A one-dimensional cluster ABC with contact forces

The real line holds one particle A of mass 9, one particle B of mass 1 and one particle C of mass 1. H = Σpᵢ²/2mᵢ + Σgᵢⱼδ(xᵢ − xⱼ) over three pairs (ħ = 1), where g(AB) = −2, g(AC) = −3 and g(BC) = 1. Is ABC stable, and where is the bottom E of its spectrum?

Decimal bounds, including those on the margin of stability, are rounded outwards (lower ones down, upper ones up). Percentages come from the printed bounds.

A pair of reduced mass μ has the cusp exp(−κ|x|), with κ = −μg: κ(AB) = 2 × 9/10 = 9/5, κ(AC) = 3 × 9/10 = 27/10 and κ(BC) = −1 × 1/2 = −1/2. So AB is bound at −½ × 9/5 × 2 = −9/5 and AC is bound at −½ × 27/10 × 3 = −81/20.

Hall–Post: the internal kinetic energy is the sum of the pairs' relative ones with weights (mᵢ + mⱼ)/11, and each weight divides that pair's energy. Dropping the BC repulsion leaves E ≥ −(9/5)/(10/11) − (81/20)/(10/11) = −1287/200 = −6.4350.

Barta: E is at least the least Hψ/ψ of any positive ψ. The product ψ of the three cusps cancels every δ, and decays in each gap at the rate a = Σκ of the pairs spanning it. With vᵢ = −∂ᵢ ln ψ/mᵢ, the three orderings up to reflection have
ordering | a | v | Hψ/ψ = −Σ½mv² | probability
ABC | 9/2, 11/5 | −1/2, 23/10, 11/5 | −9/8 − 529/200 − 121/50 = −619/100 | 13/80
ACB | 9/2, 13/10 | −1/2, 16/5, 13/10 | −9/8 − 128/25 − 169/200 = −709/100 | 11/40
BAC | 13/10, 11/5 | −13/10, −1/10, 11/5 | −169/200 − 9/200 − 121/50 = −331/100 | 9/16
The least value, in ACB, proves E ≥ −709/100 = −7.0900. The probabilities go as 1/Πa, and averaging gives E ≤ −1927/400 = −4.8175.

The v need not be a gradient. Squaring ∂ᵢ + mᵢvᵢ proves E ≥ −max Σ½mv² whenever the separation speeds of two neighbours, before and after their exchange, add up to at least −2g: 4 for AB, 6 for AC and −2 for BC. The optimum rounds to this, with v reversed and negated in mirror images.
ordering | v | Σ½mv²
ABC | −0.45, 2.14, 1.89 | 4.9871
ACB | −0.41, 2.73, 0.98 | 4.9631
BAC | −1.54, −0.13, 2.73 | 4.9883
In BAC, for instance, BA has 1.41 + 2.59 = 4 with ABC and AC has 2.86 + 3.14 = 6 with BCA. Hence E ≥ −4.9883.

For an upper bound, let the rate in a gap depend freely on the two groups that it separates: a = 4.2 for A–BC, 1.4 for B–AC and 2.4 for C–AB.
ordering | probability | v | Σ½mv² | contacts Σga
ABC | 0.1750 | −7/15, 1.8, 2.4 | 5.480 | −8.4 + 2.4 = −6
ACB | 0.3000 | −7/15, 2.8, 1.4 | 5.880 | −12.6 + 1.4 = −11.2
BAC | 0.5250 | −1.4, −1/9, 2.4 | 3.916 | −2.8 − 7.2 = −10
The unrounded entries give E ≤ −4.8813, and sums of 3, 8 and 24 such functions give −4.8992, −4.9172 and −4.9198 (0.63 s).

Against E ≤ −4.9198, relative gaps are 31% for Hall–Post, 44% for Barta and 1.2% for the unrounded v, whose bound is −4.9794 (9 ms). Dropping the BC repulsion lowers that to −5.863. Uncertified, the optimum's multipliers (and the trial state) give probability 0.472 (0.506) to BAC, 0.347 (0.322) to ACB and 0.181 (0.172) to ABC, while ⟨δ⟩ is 1.46 (1.44) for AB, 2.58 (2.58) for AC and 0.68 (0.77) for BC.

Thresholds are −81/20 for B + AC, −9/5 for C + AB and 0 for A + BC. So ABC is stable, by at least 0.8698 and at most 0.9294, against B + AC.